Ground-state bootstrap of a star of quartic oscillators

On the whole of ℝ⁴, with ħ = 1, H = ½(p_x² + p_y² + p_z² + p_w²) + V and
  V = 0.5(x² + y² + z² + w²) + 0.5(x⁴ + y⁴ + z⁴ + w⁴) + 0.5[(x − w)² + (x − z)²] + 2xy.
Bound the ground energy E₀ on both sides.

Bounds, including derived ones, are rounded outwards (lower ones down, upper ones up). Widths and growth factors come from the printed numbers, and keep two significant digits.

Expanded, V = 0.5x⁴ + 0.5y⁴ + 0.5z⁴ + 0.5w⁴ + 1.5x² + 2xy − xz − xw + 0.5y² + z² + w². The ground state is invariant under (x, y, z, w) → (−x, −y, −z, −w) and (z, w) → (w, z). The partial derivatives of V are
  V_x = 2x³ + 3x + 2y − z − w
  V_y = 2y³ + 2x + y
  V_z = 2z³ − x + 2z
  V_w = 2w³ − x + 2w
Stationarity, ⟨[H, O]⟩ = 0, gives
  O = xp_x: ⟨p_x²⟩ = 2⟨x⁴⟩ + 3⟨x²⟩ + 2⟨xy⟩ − ⟨xz⟩ − ⟨xw⟩
  O = yp_y: ⟨p_y²⟩ = 2⟨y⁴⟩ + 2⟨xy⟩ + ⟨y²⟩
  O = zp_z: ⟨p_z²⟩ = 2⟨z⁴⟩ − ⟨xz⟩ + 2⟨z²⟩
  O = xp_y − yp_x: −2⟨x³y⟩ + 2⟨xy³⟩ + 2⟨x²⟩ − 2⟨xy⟩ − 2⟨y²⟩ + ⟨yz⟩ + ⟨yw⟩ = 0
  O = xp_z − zp_x: −2⟨x³z⟩ + 2⟨xz³⟩ − ⟨x²⟩ − ⟨xz⟩ − 2⟨yz⟩ + ⟨z²⟩ + ⟨zw⟩ = 0
  O = xp_w − wp_x: −2⟨x³w⟩ + 2⟨xw³⟩ − ⟨x²⟩ − ⟨xw⟩ − 2⟨yw⟩ + ⟨zw⟩ + ⟨w²⟩ = 0
So E₀ = ⟨ε⟩, with ε = 1.5x⁴ + 1.5y⁴ + 1.5z⁴ + 1.5w⁴ + 3x² + 4xy − 2xz − 2xw + y² + 2z² + 2w².

Every state has ⟨O†O⟩ ≥ 0, and the ground state also has ⟨O†[H, O]⟩ ≥ 0, as O cannot lower its energy. For O = ∂_x + W, with a polynomial W, these are ⟨P⟩ ≥ 0 and ⟨N⟩ ≥ 0, where
  P = xV_x + W² − W_x, N = ½V_xx − 2WV_x + 0.5|∇W|², and likewise in the other variables.

From below:
  O = ∂_x + 1.7x + 0.6y − 0.3z − 0.3w: P₁ = 2x⁴ + 5.89x² + 4.04xy − 2.02xz − 2.02xw + 0.36y² − 0.36yz − 0.36yw + 0.09z² + 0.18zw + 0.09w² − 1.7
  O = ∂_y + 0.6x + 1.2y + 0.1z + 0.1w: P₂ = 2y⁴ + 0.36x² + 3.44xy + 0.12xz + 0.12xw + 2.44y² + 0.24yz + 0.24yw + 0.01z² + 0.02zw + 0.01w² − 1.2
  O = ∂_z − 0.3x + 0.1y + 1.5z: P₃ = 2z⁴ + 0.09x² − 0.06xy − 1.9xz + 0.01y² + 0.3yz + 4.25z² − 1.5
  O = ∂_w − 0.3x + 0.1y + 1.5w: P₄ = 2w⁴ + 0.09x² − 0.06xy − 1.9xw + 0.01y² + 0.3yw + 4.25w² − 1.5
  ε − 0.5P₁ − 0.5P₂ − 0.5P₃ − 0.5P₄ = 0.5x⁴ + 0.5y⁴ + 0.5z⁴ + 0.5w⁴ − 0.215x² + 0.32xy − 0.1xz − 0.1xw − 0.41y² − 0.09yz − 0.09yw − 0.175z² − 0.1zw − 0.175w² + 2.95
This is 2.65 plus a sum of squares, whose exact Gram matrix has size 11.
Hence E₀ ≥ 2.65.

From above:
  O = ∂_x + 2.6x + 0.1y: N₅ = −10.4x⁴ − 0.4x³y − 12.6x² − 11xy + 5.2xz + 5.2xw − 0.4y² + 0.2yz + 0.2yw + 4.885
  O = ∂_y + 0.1x + 2.4y: N₆ = −0.4xy³ − 9.6y⁴ − 0.4x² − 9.8xy − 1.8y² + 3.385
  O = ∂_z + 2.2z: N₇ = −8.8z⁴ + 4.4xz − 5.8z² + 3.42
  O = ∂_w + 2.2w: N₈ = −8.8w⁴ + 4.4xw − 5.8w² + 3.42
  −ε − 0.19N₅ − 0.19N₆ − 0.24N₇ − 0.24N₈ = 0.476x⁴ + 0.076x³y + 0.076xy³ + 0.324y⁴ + 0.612z⁴ + 0.612w⁴ − 0.53x² − 0.048xy − 0.044xz − 0.044xw − 0.582y² − 0.038yz − 0.038yw − 0.608z² − 0.608w² − 3.2129
This is −4 plus a sum of squares, whose exact Gram matrix has size 10.
Hence E₀ ≤ 4.

Give weight 1 to x, y, z and w and weight 2 to each momentum. Both conditions, for all O up to a total weight, and stationarity, for products of two such O, form a semidefinite program in the moments. Its least and greatest ⟨H⟩ bound E₀, and its duals are checked exactly. The width between the bounds is relative to the zero-point energy, E₀ − min V ≈ 3.28.

constraints | free moments | lower | upper | width | seconds
⟨V⟩ with position moments only | 29 | −0.0728 | none | — | 0.03
weight 2, without ⟨O†[H, O]⟩ ≥ 0 | 26 | 2.78 | none | — | 0.04
weight 2 (19 operators) | 26 | 2.78 | 3.89 | 0.34 | 0.06
weight 3 (55 operators) | 88 | 3.2094 | 3.247 | 0.011 | 0.7
weight 4 (140 operators) | 228 | 3.212089 | 3.21242 | 1.0×10⁻⁴ | 18

Trial states give E₀ ≤ 3.34 (Hartree product) and E₀ ≤ 3.212103 (15 oscillator states a variable). The bootstrap's upper bound passes the first at weight 3.

With constraints left out at weight 3, each bound's distance from the opposite end of the best interval, [3.212089, 3.212103], grows by the factor in brackets:

restriction | lower | upper
momenta appear in no product | 3.2043 (×2.9) | 3.70 (×14)
no O above weight 2 mixes three variables | 3.2094 (×1.0) | 3.247 (×1.0)
⟨O†O⟩ only to weight 2 | 2.78 (×160) | 3.89 (×19)
no O of weight 3 acts on x | 3.118 (×35) | 3.38 (×4.8)
no O of weight 3 acts on z or w | 3.04 (×64) | 3.50 (×8.2)

The same constraints bound other means. The further columns are uncertified.

mean of | certified at weight 3 | a loose optimum at weight 2, without ⟨O†[H, O]⟩ ≥ 0 | Hartree product state
x² | [0.278, 0.291] | 0.3998 | 0.24
y² | [0.335, 0.359] | 0.53 | 0.31
z² | [0.2712, 0.2768] | 0.33 | 0.27
xy | [−0.110, −0.093] | −0.23 | 0 within 10⁻⁴
zw | [0.0073, 0.0119] | 0.028 | 0 within 10⁻⁴
yw | [−0.0276, −0.0184] | −0.070 | 0 within 10⁻⁴
x⁴ | [0.223, 0.241] | 0.1598 | 0.16
p_x² | [1.021, 1.036] | 0.89 | 1.05

The loose optimum has ⟨x⁴⟩/⟨x²⟩² = 1.00, as if |x| took a single value, while the true ratio is in [2.63, 3.12]. O = −0.85x + y − 0.34z − 0.34w + 0.04x³ − 0.08x²y has zero mean, ⟨O[H, O]⟩ ≤ 0.9189 and ⟨O²⟩ ≥ 0.7825, so E₁ − E₀ ≤ 1.175 (diagonalization gives 1.101). The variance of y is at least 0.335, so the dipole sum rule makes its polarizability at least 4 × 0.335² ≥ 0.448.